Ground state of a quantum graph with one independent loop and twelve Dirichlet ends

The wires are AB, AL, BC, CD, CE, DF, EG, EH, GI, HJ, JK, KL, AO, BO, DO, FO, FO, GO, HO, IO, IO, JO, KO, LO of length 1. On each, the Hamiltonian is −d²/dx². At an end marked O, ψ = 0. At the vertices A to L, ψ is continuous and its outgoing slopes add up to zero. Bound the lowest level λ₁.

Bounds are rounded outwards (lower ones down, upper ones up), and the tabulated energies are rounded up. Gaps come from the printed bounds.

The total length is 24, and every point has two routes to O that share no wire, so rearrangement onto an interval gives λ₁ ≥ π²/576 ≥ 0.0171.

The torsion function w solves −w″ = 1. Its vertex values, named after the vertices, obey Σ(own − neighbour's)/ℓ = Σℓ/2, summed over a vertex's wires, of lengths ℓ:

6A − 2B − 2L = 3
−2A + 6B − 2C = 3
−2B + 6C − 2D − 2E = 3
−2C + 6D − 2F = 3
−2C + 6E − 2G − 2H = 3
−2D + 6F = 3
−2E + 6G − 2I = 3
−2E + 6H − 2J = 3
−2G + 6I = 3
−2H + 6J − 2K = 3
−2J + 6K − 2L = 3
−2A − 2K + 6L = 3

So (A, B, C, D, E, F, G, H, I, J, K, L) = (143, 164, 220, 147, 220, 92, 147, 164, 92, 143, 136, 136)/86.

wire | ℓ | w, with x from the first end | maximum | ∫w | ∫w²
AB | 1 | 143/86 + 32x/43 − x²/2 | 1.940 at x = 32/43 | 1.8682 | 3.497
AL | 1 | 143/86 + 18x/43 − x²/2 | 1.750 at x = 18/43 | 1.7054 | 2.910
BC | 1 | 82/43 + 99x/86 − x²/2 | 110/43 at C | 2.3159 | 5.400
CD | 1 | 110/43 − 15x/43 − x²/2 | 110/43 at C | 2.2171 | 4.977
CE | 1 | 110/43 + x/2 − x²/2 | 2.68314 at x = 1/2 | 2.6415 | 6.979
DF | 1 | 147/86 − 6x/43 − x²/2 | 1.709 at D | 1.4729 | 2.205
EG | 1 | 110/43 − 15x/43 − x²/2 | 110/43 at E | 2.2171 | 4.977
EH | 1 | 110/43 − 13x/86 − x²/2 | 110/43 at E | 2.3159 | 5.400
GI | 1 | 147/86 − 6x/43 − x²/2 | 1.709 at G | 1.4729 | 2.205
HJ | 1 | 82/43 + 11x/43 − x²/2 | 1.940 at x = 11/43 | 1.8682 | 3.497
JK | 1 | 143/86 + 18x/43 − x²/2 | 1.750 at x = 18/43 | 1.7054 | 2.910
KL | 1 | 68/43 + x/2 − x²/2 | 1.706 at x = 1/2 | 1.6647 | 2.773
AO | 1 | 143/86 − 50x/43 − x²/2 | 1.663 at A | 0.9147 | 1.069
BO | 1 | 82/43 − 121x/86 − x²/2 | 82/43 at B | 1.0368 | 1.379
DO | 1 | 147/86 − 52x/43 − x²/2 | 1.709 at D | 0.9380 | 1.125
FO | 1 | 46/43 − 49x/86 − x²/2 | 46/43 at F | 0.6182 | 0.479
FO | 1 | 46/43 − 49x/86 − x²/2 | 46/43 at F | 0.6182 | 0.479
GO | 1 | 147/86 − 52x/43 − x²/2 | 1.709 at G | 0.9380 | 1.125
HO | 1 | 82/43 − 121x/86 − x²/2 | 82/43 at H | 1.0368 | 1.379
IO | 1 | 46/43 − 49x/86 − x²/2 | 46/43 at I | 0.6182 | 0.479
IO | 1 | 46/43 − 49x/86 − x²/2 | 46/43 at I | 0.6182 | 0.479
JO | 1 | 143/86 − 50x/43 − x²/2 | 1.663 at J | 0.9147 | 1.069
KO | 1 | 68/43 − 93x/86 − x²/2 | 68/43 at K | 0.8740 | 0.974
LO | 1 | 68/43 − 93x/86 − x²/2 | 68/43 at L | 0.8740 | 0.974

For a positive function, the least value of −w″/w is a lower bound (Barta), so λ₁ ≥ 1/max w ≥ 0.3726. As a trial state, w gives λ₁ ≤ ∫w/∫w² ≈ 33.47/58.74, at most 0.5698.

Grounding one more vertex (ψ = 0 there) gives a lowest level of at most λ₂. The new torsion function peaks at 2.466 for A, 2.164 for B, 1.5946 for C, 2.208 for D, 1.5946 for E, 2.548 for F, 2.208 for G, 2.164 for H, 2.548 for I, 2.466 for J, 2.574 for K and 2.574 for L. With C grounded it has A = 105/82, B = 38/41, D = 3/4, E = 58/41, F = 3/4, G = 105/82, H = 60/41, I = 38/41, J = 121/82, K = 60/41, L = 58/41 and peaks on HJ and on JK, so Barta gives λ₂ ≥ 0.627.

With more digits, the energy of w is 33.465/58.737 ≈ 0.5697, and its variance is 24/58.737 − 0.5697² ≈ 0.0840. Temple's bound is 0.5697 − 0.0840/(0.627 − 0.5697), which leaves nothing. Each further step solves −v″ = w and replaces w by v. The table gives its energy and variance, and Temple's bound both with λ₂ ≥ 0.627 and with λ₂ ≥ 0.96, which an exact count of levels proves.

step | upper | variance | lower, with 0.627 | with 0.96 | smaller gap/upper | time so far
1 | 0.5698 | 0.0840 | no bound | 0.3545 | 38% | <1 ms
2 | 0.54472 | 0.00305 | 0.5076 | 0.5373 | 1.4% | 3 ms
3 | 0.54192 | 0.00044 | 0.5367 | 0.5408 | 0.21% | 6 ms
4 | 0.541381 | 9.55×10⁻⁵ | 0.54026 | 0.54115 | 0.043% | 9 ms